Building the Kantorovich potential of four electrons on 11 sites of a square lattice

A finite lattice model has four electrons, at most one per site. The sites are A (1,0), B (0,1), C (1,1), D (3,1), E (0,2), F (1,2), G (2,2), H (3,2), J (1,3), K (2,3), L (3,3):

    A
  B C   D
  E F G H
    J K L

The screened pair energy 100 exp(−r/3)/r is rounded to w = 72, 44, 26, 21, 14, 12, 11, 8 at squared distances r² = 1, 2, 4, 5, 8, 9, 10, 13. The mean occupations are ρ = A 0.2, B 0.4, C 0.3, D 0.1, E 0.7, F 0.4, G 0.3, H 0.2, J 0.4, K 0.8, L 0.2. A plan is a mixture of configurations (lists of occupied sites) with these means, and V is the least mean repulsion of any plan. No quantum state with these occupations has less.

The pair energies are
   B  C  D  E  F  G  H  J  K  L
A 44 72 21 21 26 21 14 12 11  8
B    72 12 72 44 21 11 21 14  8
C       26 44 72 44 21 26 21 14
D          11 21 44 72 14 21 26
E             72 26 12 44 21 11
F                72 26 72 44 21
G                   72 44 72 44
H                      21 44 72
J                         72 26
K                            72

Given any potential u on the sites, call a configuration's repulsion minus its sum of u its net energy. If c is the lowest of the 330 net energies, averaging gives V ≥ c + Σ u_i ρ_i. Start from the Fermi–Amaldi potential, 3/4 of Σ_{j≠i} w_ij ρ_j, rounded: u = A 68, B 97, C 115, D 66, E 92, F 144, G 132, H 89, J 120, K 92, L 92. The lowest is BGJL, with c = 164 − 97 − 132 − 120 − 92 = −277, so V ≥ −277 + 412.9 = 135.9.

If every lowest configuration has at most k electrons in a set S, but ρ(S) > k, raising u on S by δ gains δ(ρ(S) − k), until a fuller configuration ties. Each step scans many sets for an S with a large gain. It lists the configurations that are lowest, then one that ties with them soonest and its present net energy.
1. S = EK has ρ = 1.5 but gets none from BGJL. CEJL has 1 there, at 165 − 115 − 92 − 120 − 92 = −254, so δ = 23. Now u = (68, 97, 115, 66, 115, 144, 132, 89, 120, 115, 92), c = −277, V ≥ 170.4.
2. S = BEJK has ρ = 2.3 but gets 2 from BGJL, CEJL. BDJK has 3 there, at 154 − 97 − 66 − 120 − 115 = −244, so δ = 33. Now u = (68, 130, 115, 66, 148, 144, 132, 89, 153, 148, 92), c = −343, V ≥ 180.3.
3. S = ACFGK has ρ = 2 but gets 1 from BDJK, BGJL, CEJL. CEHK has 2 there, at 163 − 115 − 148 − 89 − 148 = −337, so δ = 6. Now u = (74, 130, 121, 66, 148, 150, 138, 89, 153, 154, 92), c = −349, V ≥ 186.3.
4. S = FGK has ρ = 1.5 but gets at most 1 from BDJK, BGJL, CEHK, CEJL. BDFK has 2 there, at 156 − 130 − 66 − 150 − 154 = −344, so δ = 5. Now u = (74, 130, 121, 66, 148, 155, 143, 89, 153, 159, 92), c = −354, V ≥ 188.8.
5. S = EFL has ρ = 1.3 but gets at most 1 from BDFK, BDJK, BEGK, BGJL, CEHK. CEJL has 2 there, at 165 − 121 − 148 − 153 − 92 = −349, so δ = 5. Now u = (74, 130, 121, 66, 153, 160, 143, 89, 153, 159, 97), c = −359, V ≥ 190.3.
6. S = EF has ρ = 1.1 but gets at most 1 from BDFK, BEGK, BGJL, CEHK, CEJL. AEFK has 2 there, at 195 − 74 − 153 − 160 − 159 = −351, so δ = 8. Now u = (74, 130, 121, 66, 161, 168, 143, 89, 153, 159, 97), c = −367, V ≥ 191.1.
7. S = FGHJ has ρ = 1.3 but gets 1 from AEFK, BDFK, BEGK, CEHK, CEJL. AEGJ has 2 there, at 168 − 74 − 161 − 143 − 153 = −363, so δ = 4. Now u = (74, 130, 121, 66, 161, 172, 147, 93, 157, 159, 97), c = −371, V ≥ 192.3.
8. S = FGJKL has ρ = 2.1 but gets at most 2 from AEFK, AEGJ, BDFK, BEGK, BFHK, CEHK, CEJL. BGJL has 3 there, at 164 − 130 − 147 − 157 − 97 = −367, so δ = 4. Now u = (74, 130, 121, 66, 161, 176, 151, 93, 161, 163, 101), c = −379, V ≥ 192.7.
9. S = JK has ρ = 1.2 but gets 1 from AEFK, AEGJ, BDFK, BEGK, BFHK, BGJL, CEJL, EGJL. AEJK has 2 there, at 181 − 74 − 161 − 161 − 163 = −378, so δ = 1. Now u = (74, 130, 121, 66, 161, 176, 151, 93, 162, 164, 101), c = −380, V ≥ 192.9.
10. S = ACDGHKL has ρ = 2.1 but gets 2 from AEFK, AEGJ, AEJK, BDFK, BEGK, BFHK, BGJL, CEJK, CEJL, EGJL. AEGK has 3 there, at 172 − 74 − 161 − 151 − 164 = −378, so δ = 2. Now u = (76, 130, 123, 68, 161, 176, 153, 95, 162, 166, 103), c = −384, V ≥ 193.1.

The lowest configurations can now be mixed into ρ, and such a plan attains the bound:
probability | configuration | repulsion | sum of u
0.2 | BFHK | 44 + 11 + 14 + 26 + 44 + 44 = 183 | 567
0.2 | CEJK | 44 + 26 + 21 + 44 + 21 + 72 = 228 | 612
0.1 | AEFK | 21 + 26 + 11 + 72 + 21 + 44 = 195 | 579
0.1 | AEGK | 21 + 21 + 11 + 26 + 21 + 72 = 172 | 556
0.1 | BDFK | 12 + 44 + 14 + 21 + 21 + 44 = 156 | 540
0.1 | BEGK | 72 + 21 + 14 + 26 + 21 + 72 = 226 | 610
0.1 | CEJL | 44 + 26 + 14 + 44 + 11 + 26 = 165 | 549
0.1 | EGJL | 26 + 44 + 11 + 44 + 44 + 26 = 195 | 579
Hence V = 0.2·183 + 0.2·228 + 0.1·195 + 0.1·172 + 0.1·156 + 0.1·226 + 0.1·165 + 0.1·195 = 193.1, which is 81.93 below the mean field, Σ_{i<j} w_ij ρ_i ρ_j = 275.03. Relative to that 81.93, the gap was 70% initially, 16% after step 2, 3.4% after step 5, 0.49% after step 8 and 0.24% after step 9.